Barta's bound for the XXZ model on a 4×4 grid

For 16 spins 1/2, H = Σ (SᵢˣSⱼˣ + SᵢʸSⱼʸ + 2 SᵢᶻSⱼᶻ) over 24 bonds: 1–2, 1–5, 2–3, 2–6, 3–4, 3–7, 4–8, 5–6, 5–9, 6–7, 6–10, 7–8, 7–11, 8–12, 9–10, 9–13, 10–11, 10–14, 11–12, 11–15, 12–16, 13–14, 14–15, 15–16. Bound the lowest energy E with total Sᶻ = 0, and the step from E to the lowest energy with Sᶻ = 1.

Bounds are rounded outwards (lower ones down, upper ones up) unless marked “about”, and the stars' minima are rounded down. Errors and the step's range come from the printed bounds.

Rotating the sublattice {1,3,6,8,9,11,14,16} by π about z (Marshall) makes every exchange element −1/2, so E ≥ min Hψ/ψ for any ψ > 0 on the 12,870 configurations with 8 spins down. If a counts antiparallel bonds, ψ = 1 has Hψ/ψ = 12 − 1.5a. As a is at most 24 and averages 24×2×8×8/(16×15) = 64/5, −24 ≤ E ≤ −7.200.

Take ψ = tᵃ with t = 1.45. Exchanging an antiparallel bond's spins adds −½t^(the change in a) to the diagonal energy. The worst configuration at each a:
a | configurations | down spins of the worst | Hψ/ψ
24 | 2 | {2,4,5,7,10,12,13,15} | −12 − ½(8t⁻³ + 4t⁻⁴ + 8t⁻⁵ + 4t⁻⁶) ≥ −14.604
21 | 16 | {1,3,6,8,9,11,12,14} | −9 − ½(t³ + 2t⁻¹ + t⁻² + 6t⁻³ + 4t⁻⁴ + 5t⁻⁵ + 2t⁻⁶) ≥ −13.386
20 | 36 | {1,4,6,7,10,12,13,15} | −8 − ½(2t + 6t⁻¹ + 6t⁻³ + 4t⁻⁴ + 2t⁻⁵) ≥ −13.112
19 | 80 | {2,4,5,7,10,11,12,13} | −7 − ½(t⁵ + t + 2t⁻¹ + t⁻² + 8t⁻³ + 4t⁻⁴ + 2t⁻⁵) ≥ −13.778
18 | 192 | {2,4,5,6,7,12,13,15} | −6 − ½(t⁶ + 1 + 4t⁻¹ + 3t⁻² + 8t⁻³ + t⁻⁴) ≥ −14.665
17 | 384 | {1,3,6,8,9,10,12,14} | −5 − ½(t⁴ + t² + 2t + 4t⁻¹ + 2t⁻² + 6t⁻³ + t⁻⁴) ≥ −12.664
16 | 814 | {2,5,7,8,10,11,12,13} | −4 − ½(t⁵ + 2t³ + t + 2t⁻¹ + 2t⁻² + 4t⁻³ + 2t⁻⁴ + 2t⁻⁵) ≥ −13.183
15 | 1360 | {1,3,8…12,14} | −3 − ½(t⁶ + t³ + t + 3 + 6t⁻¹ + t⁻² + 2t⁻³) ≥ −14.032
14 | 1800 | {1,3,4,9,10,11,12,14} | −2 − ½(t⁶ + t² + 4t + 4 + 4t⁻¹) ≥ −13.978
13 | 2256 | {2,4,5,6,9,10,12,14} | −1 − ½(t⁶ + t⁴ + t² + 2t + 1 + 6t⁻¹ + t⁻²) ≥ −13.166
12 | 2320 | {1,3,7,8,11,12,13,15} | −½(2t⁶ + 4t + 2 + 4t⁻¹) ≥ −14.574
11 | 1680 | {4,5,6,7,9,10,11,12} | 1 − ½(3t⁵ + 2t³ + 2t + 2t⁻¹ + t⁻² + t⁻³) ≥ −14.205
10 | 1008 | {2,3,6,7,9,10,11,12} | 2 − ½(2t⁵ + 4t³ + 2t + 2) ≥ −12.957
9 | 544 | {4…11} | 3 − ½(2t⁵ + 4t³ + t² + 2t) ≥ −12.009
8 | 270 | {5…12} | 4 − ½(4t⁵ + 4t³) ≥ −14.917
7 | 80 | {2…9} | 5 − ½(t⁶ + 2t⁴ + 4t) ≥ −6.968
6 | 24 | {1…6,9,10} | 6 − ½(2t⁴ + 4t³) ≥ −4.518
4 | 4 | {1…8} | 8 − ½(2t⁶ + 2t⁴) ≥ −5.715
So E ≥ −14.917.

For comparison, a star of d bonds with Sᶻ = m has its lowest level at −Δ/4 − ½√((d+1)²/4 + (Δ² − 1)m²) if |m| ≤ (d − 1)/2, where Δ = 2 is the zz coupling. Its polarized states, at Δd/4, lie higher. H is the sum of the stars of 2, 3 and 4 bonds around {1,3,6,8,9,11,14,16}, with the minima −0.5 − ½√(1.5² + 3×0.5²), −0.5 − ½√(2² + 3×1²) and −0.5 − ½√(2.5² + 3×1.5²), so E ≥ −2×1.367 − 4×1.823 − 2×2.303 = −14.632.

The eigenvector certifies −13.50319 ≤ E ≤ −13.50318. Barta's and Rayleigh's bounds, each optimized, with parameters counted after symmetry and errors relative to that upper end:
  tᵃ (1 parameter): −14.639 (8.4%) and −12.987 (3.8%)
  a factor per bond (4 parameters): −14.414 (6.7%) and −13.074 (3.2%)
  + pairs at distance 2 (10 parameters, 0.1 s): −13.963 (3.4%) and −13.220 (2.1%)
  + all pairs (18 parameters, 0.3 s): −13.722 (1.6%) and −13.370 (0.99%)
Rayleigh's best t is about 1.891, and at its unrounded value Barta's bound is about −57.8.

With 7 spins down, such functions give [−12.318, −11.524]. So by them alone the step lies between −12.318 + 13.37 = 1.052 and −11.524 + 13.722 = 2.198. That sector's eigenvector certifies [−11.69864, −11.69863], and the two eigenvectors narrow the difference to [1.80454, 1.80456].